Four spin-½ fermions in a box, in one dimension

Four spin-½ fermions (ħ = m = 1) move in the continuum between hard walls at x = ±8. They have the Gaussian repulsion w(r) = 0.5 exp(−r²). E is the lowest singlet, and E′ the lowest triplet.

Bounds, including those on one-particle levels and Onsager's cost, are rounded outwards (lower ones down, upper ones up). Gaps come from the printed numbers.

The lowest one-particle levels are:
orbital | free wavenumber | energy | certified at least
1 | (1/16)π | 0.019 | 0.019
2 | (1/8)π | 0.077 | 0.077
3 | (3/16)π | 0.173 | 0.173
4 | (1/4)π | 0.308 | 0.308
5 | (5/16)π | 0.482 | 0.481
Dropping w gives E ≥ 2 × 0.019 + 2 × 0.077 = 0.192.

Onsager: w is positive definite, so the four particles with countercharges 0.5, 0.5, 0.5 and 0.5 at −5, −1.75, 1.75 and 5 have energy ≥ 0, self-terms included. In place of their repulsion, v gains 0.5w(|x + 5|) + 0.5w(|x + 1.75|) + 0.5w(|x − 1.75|) + 0.5w(|x − 5|), at a cost of ½(4 + 0.5² + 0.5² + 0.5² + 0.5²)w(0) + 0.5w(3.25) + 0.25w(3.5) + 0.5w(6.75) + 0.25w(10) ≤ 1.251. The new levels give E ≥ 2 × 0.146 + 2 × 0.208 − 1.251 = −0.543, worse than dropping w.

A preliminary trial state gives E ≤ 0.42. Bazley's inequality w ≥ P[P(w + c)⁻¹P]⁻¹P − c holds for any projection P and shift c > 0. If P keeps the orbital products with energy under the cutoff 0.42 + 6c, all others stay at or above 0.42, and a finite matrix gives the bound. Projected singly, the pairs in the orbitals (1,1,2,2), even or odd under exchange, would trade means for harmonic means:
pair | number | ⟨w⟩ | 1/⟨1/(w + 0.05)⟩ − 0.05
(1,1) even | 1 | 0.082 | 0.017
(1,2) odd | 3 | 0.0554 − 0.0528 ≈ 0.0026 | 0.0008
(1,2) even | 1 | 0.0554 + 0.0528 ≈ 0.1082 | 0.0252
(2,2) even | 1 | 0.079 | 0.016
First order is about 0.192 + 0.082 + 3 × 0.0026 + 0.1082 + 0.079 ≈ 0.469. The cutoff 0.72 keeps 18 singlets and gives 0.288. The best trial state's main configurations in the first eight orbitals have these uncertified weights.
orbitals | energy | in that matrix's lowest state | in the best trial state
(1,1,2,2) | 2 × 0.019 + 2 × 0.077 = 0.192 | 0.9799 | 0.8719
(1,1,3,3) | 2 × 0.019 + 2 × 0.173 = 0.384 | 0.0098 | 0.0377
(1,1,2,4) | 2 × 0.019 + 0.077 + 0.308 = 0.423 | 0.0036 | 0.0177
(1,2,3,4) | 0.019 + 0.077 + 0.173 + 0.308 = 0.577 | 0.0022 | 0.0149
(2,2,3,3) | 2 × 0.077 + 2 × 0.173 = 0.500 | 0.0023 | 0.0125
(2,2,4,4) | 2 × 0.077 + 2 × 0.308 = 0.770 | left out | 0.0057
(1,2,4,5) | 0.019 + 0.077 + 0.308 + 0.481 = 0.885 | left out | 0.0045
all others | – | 0.0022 | 0.0351

Rayleigh–Ritz gives upper bounds, and gaps are relative to w's effect, 0.213.
c | cutoff | states | lower | upper | gap | time
0.05 | 0.72 | 18 | 0.28 | 0.44 | 75% | 40 ms
0.15 | 1.32 | 74 | 0.358 | 0.414 | 26% | 40 ms
0.3 | 2.22 | 241 | 0.388 | 0.408 | 9.4% | 80 ms
0.7 | 4.62 | 1168 | 0.4031 | 0.4051 | 0.94% | 0.82 s
At the fixed cutoff 2.22, c = 0.015 gives 0.321, c = 0.15 gives 0.377, c = 0.3 gives 0.388 and c = 0.33 gives only the omitted states' 2.22 − 6 × 0.33 = 0.24. Altogether 0.4031 ≤ E ≤ 0.4051.

The same method encloses the other states.
state | bound without w | main orbitals and weight | lower | upper | minus E
lowest triplet | 0.288 | (1,1,2,3), 92% | 0.4535 | 0.4555 | [0.0484, 0.0524]
lowest quintet | 0.577 | (1,2,3,4), over 99% | 0.61614 | 0.61671 | [0.21104, 0.21361]
The ratio of the quintet's excitation energy to the triplet's lies in [4.02, 4.42].

Other repulsions give:
w | E | E′ − E
0.05 exp(−r²) | [0.21958, 0.21975] | [0.08950, 0.08981]
0.125 exp(−r²) | [0.25671, 0.25755] | [0.07865, 0.08169]
0.25 exp(−r²) | [0.3117, 0.3140] | [0.0625, 0.0709]
0.75 exp(−r²) | [0.4675, 0.4751] | [0.0169, 0.0495]